Boundary terms in a cluster bound for the Hubbard model with exchange on a chain with triangles, four-rings and six sites per cell at n = 1

Spin-½ electrons move on an infinite one-dimensional lattice with sites A, B, C, D, E and F in each cell. Each cell's bonds, with the far end's cell offset in brackets, are of four types:
  α: A–D, A–F, D–E, E–F
  β: B–C
  γ: B–F, C–D, B–D(1), C–F(1)
  δ: D–F
Coordination numbers are 2 for A and E, 3 for B and C, and 5 for D and F.

  H = Σ_bonds [−t T_ij + J S_i·S_j] + Σ_sites U d_i,

with T_ij = Σ_σ (c†_iσ c_jσ + h.c.), n_i = n_i↑ + n_i↓, d_i = n_i↑ n_i↓ and S_i the spin at i. Here t = 1, J = 0.4 and U = 4. There is n = 1 electron per site, and e is the ground-state energy per site.

Take the cluster B0 C0 A1 B1 D1 F1, with sites numbered 1 to 6 in that order. Sites are named by position, so B1 is site B of cell 1. Which equalities between the means of equivalent operators raise its lower bound on e most, starting from equal weights?

Bounds are rounded outwards (lower ones down, upper ones up). Gaps and percentages come from the printed numbers.

Averaging a ground state over the lattice's symmetries keeps its energy and gives equivalent terms equal means. The equivalent sites are A ~ E, B ~ C and D ~ F. So if a cluster operator h has the same total coefficient, for each type of term, as one cell of H − μ Σ n_i, then 6e − 6μ = ⟨h⟩, which is at least the lowest level λ of h over all sectors of particle number and Sᶻ. Each bound has its own best μ, and a cluster's means refer to a mixture of the lowest states of h with the right density. The cluster has the bonds α 35 36, β 12, γ 15 26 46, δ 56. Equal weights give
  h = −2(T_35 + T_36) − (T_12 + T_56) − (4/3)(T_15 + T_26 + T_46) + 8 d_3 + (8/3)(d_1 + d_2 + d_4) + 4(d_5 + d_6) + 0.8(S_3·S_5 + S_3·S_6) + 0.4(S_1·S_2 + S_5·S_6) + (8/15)(S_1·S_5 + S_2·S_6 + S_4·S_6) − μ[2 n_3 + (2/3)(n_1 + n_2 + n_4) + (n_5 + n_6)],
and e ≥ −1.2247 at μ ≈ 2.53. The largest sector has 400 states. Some of the means that should agree are (uncertified)
  d_1 0.147, d_2 0.152, d_4 0.108;
  d_5 0.108, d_6 0.149;
  T_35 1.354, T_36 0.735;
  S_3·S_5 −0.441, S_3·S_6 −0.121;
  T_15 0.693, T_26 0.670, T_46 1.420;
  S_1·S_5 −0.099, S_2·S_6 −0.072, S_4·S_6 −0.413;
  n_1 1.028, n_2 1.040, n_4 0.976;
  n_5 0.954, n_6 0.988.

Upper bounds come from trial states. Uncorrelated sites, filled at random so as to minimize just the on-site terms, have energy 0. A Hartree–Fock state (local spins up to 0.43, a net spin of 0.10 per site) gives e ≤ −0.7021. Matrix-product states of bond dimension 16, 40 and 100 give e ≤ −0.7978, −0.8225 and −0.8278. A gap is the distance from a lower bound to −0.8278, relative to the energy 0.8278 gained over the uncorrelated sites.

If operators O₁ and O₂ are equivalent in the lattice, a multiple of O₁ − O₂ may be added to h, and the best one forces ⟨O₁⟩ = ⟨O₂⟩. We write X_ij = Σ_σ (c†_iσ c_jσ + h.c.) n_i,−σ, Y_ij = Σ_σ (c†_iσ c_jσ + h.c.)(n_i,−σ − n_j,−σ)² and S_ij = ½ c†_i σ c_j + h.c. (σ being the Pauli matrices). For the five types of operator whose means disagree most, among simple ones on up to three orbitals, imposing just the most violated relation gives
  n_2 T_46 − n_4 T_26, with mean 0.853: e ≥ −1.1928;
  n_1 T_46 − n_4 T_15, with mean 0.830: e ≥ −1.1868;
  Y_46 − Y_26, with mean 0.803: e ≥ −1.1929;
  T_46 − T_26, with mean 0.750: e ≥ −1.1950;
  n_5 T_46 − n_5 T_26, with mean 0.745: e ≥ −1.1959.
Each step below makes such trials and keeps the best, reoptimizing all coefficients. An arrow is a translation, and ~ another symmetry.
step | O₁ | O₂ | their sites | ⟨O₁⟩, ⟨O₂⟩ before | both after | lower bound | its rise as a share of the starting gap
1 | n_1 T_46 | n_4 T_15 | B0 B1 F1 ~ B1 B0 D1 | 1.453, 0.623 | 1.010 | −1.1868 | 10%
2 | n_5 T_34 | n_5 T_23 | D1 A1 B1 ~ D1 C0 A1 | 0.098, −0.506 | −0.102 | −1.1609 | 6.5%
3 | Y_46 | Y_26 | B1 F1 ~ C0 F1 | 0.965, 0.358 | 0.790 | −1.1505 | 2.6%
4 | Y_35 | Y_36 | A1 D1 ~ A1 F1 | 1.057, 0.525 | 0.819 | −1.1393 | 2.8%
5 | n_4 S_2·S_5 | n_2 S_4·S_5 | B1 C0 D1 ~ C0 B1 D1 | 0.045, −0.162 | −0.016 | −1.1265 | 3.2%
6 | S_4·S_16 | S_1·S_45 | B1 B0 F1 ~ B0 B1 D1 | 0.195, 0.072 | 0.138 | −1.1224 | 1.0%
7 | Y_15 | Y_26 | B0 D1 ~ C0 F1 | 0.868, 0.754 | 0.760 | −1.1193 | 0.8%
8 | X_16 | X_45 | B0 F1 ~ B1 D1 | −0.051, −0.234 | −0.128 | −1.1148 | 1.1%
9 | d_2 T_36 | d_4 T_36 | C0 A1 F1 ~ B1 A1 F1 | 0.152, 0.057 | 0.095 | −1.1102 | 1.2%

Steps 1, 2, 3, 4, 5, 6, 7, 8 and 9 bring in operators that h did not contain. Rounded to three decimals, the final certificate, at μ = 2.131, adds to h
  0.197(n_1 T_46 − n_4 T_15) + 0.167(n_5 T_34 − n_5 T_23) − 0.069(Y_46 − Y_26) + 0.422(Y_35 − Y_36) + 0.682(n_4 S_2·S_5 − n_2 S_4·S_5) + 0.443(S_4·S_16 − S_1·S_45) + 0.528(Y_15 − Y_26) + 0.425(X_16 − X_45) + 0.551(d_2 T_36 − d_4 T_36).
With 0, 1, 2, … electrons the lowest levels are about 0.00, −6.83, −12.76, −15.05, −17.29, −18.81, −19.447, −19.447, −19.37, −16.01, −11.85, −7.25, −1.57. The proved minimum gives e ≥ [−19.4468 + 2.131 × 6]/6 ≥ −1.1102.

Optimizing the weights of H's terms imposes 12 relations and gives −1.1268. Whole families, with P_ij = c†_i↑ c†_i↓ c_j↓ c_j↑ + h.c. and R_kij = c†_k↑ c†_k↓ (c_i↓ c_j↑ + c_j↓ c_i↑) + h.c., add to that:
family | more relations | lower bound | share of that gap closed
+ X_ij | 18 | −1.0914 | 12%
+ S_k·S_ij | 30 | −1.0914 | 12%
+ n_k T_ij | 30 | −1.0970 | 10%
+ Y_ij | 7 | −1.0988 | 9.4%
+ d_k S_i·S_j | 30 | −1.1011 | 8.6%
+ n_k S_i·S_j | 30 | −1.1018 | 8.4%
+ T_ij | 4 | −1.1019 | 8.3%
+ R_kij | 30 | −1.1023 | 8.2%
+ d_k T_ij | 30 | −1.1046 | 7.4%
+ S_i·S_j | 4 | −1.1093 | 5.9%
+ P_ij | 7 | −1.1173 | 3.2%
+ n_i n_j | 7 | −1.1181 | 2.9%
+ n_k n_i n_j | 8 | −1.1193 | 2.5%
+ n_i d_j | 18 | −1.1194 | 2.5%
+ d_i d_j | 7 | −1.1261 | 0.2%
+ the families on up to two orbitals together | 72 | −1.0765 | 17%
The first eight families' largest mismatches at the optimized weights are X_16 −0.030 against X_45 −0.390; S_5·S_34 0.228 against S_6·S_13 0.038; n_3 T_16 −0.049 against n_3 T_45 −0.698; Y_16 −0.050 against Y_45 −0.483; d_6 S_2·S_5 0.003 against d_6 S_4·S_5 −0.023; n_5 S_1·S_6 0.032 against n_6 S_4·S_5 −0.155; T_16 −0.099 against T_45 −0.697; R_613 −0.020 against R_534 −0.161.
The last row took 11 s from a warm start, and the nine chosen relations reach 77% of its gain over their starting point.

The gap 0.2487 of the best bound splits among the terms of H by the difference of their uncertified means:
term | coefficient per site | mean in the bound | in the best trial state | part of the gap
d_i on A and E | 4/3 | 0.1008 | 0.0635 | −0.050
d_i on B and C | 4/3 | 0.1321 | 0.1269 | −0.007
d_i on D and F | 4/3 | 0.1419 | 0.1044 | −0.050
T_ij on α bonds | −2/3 | 1.0246 | 0.7222 | 0.202
S_i·S_j on α bonds | 4/15 | −0.2553 | −0.3056 | −0.013
T_ij on β bonds | −1/6 | 0.7634 | 1.1401 | −0.063
S_i·S_j on β bonds | 1/15 | −0.2095 | −0.4139 | −0.014
T_ij on γ bonds | −2/3 | 0.8933 | 0.5414 | 0.235
S_i·S_j on γ bonds | 4/15 | −0.2019 | −0.0853 | 0.031
T_ij on δ bonds | −1/6 | 0.2192 | 0.3619 | −0.024
S_i·S_j on δ bonds | 1/15 | 0.0318 | 0.0555 | 0.002

Result: −1.0765 ≤ e ≤ −0.8278, a gap of 30%. The lower bound comes from adding the families on up to two orbitals together, by a separate certificate that is not shown. The best mean-field energy found, −0.7021, is too high by 0.1257 to 0.3744.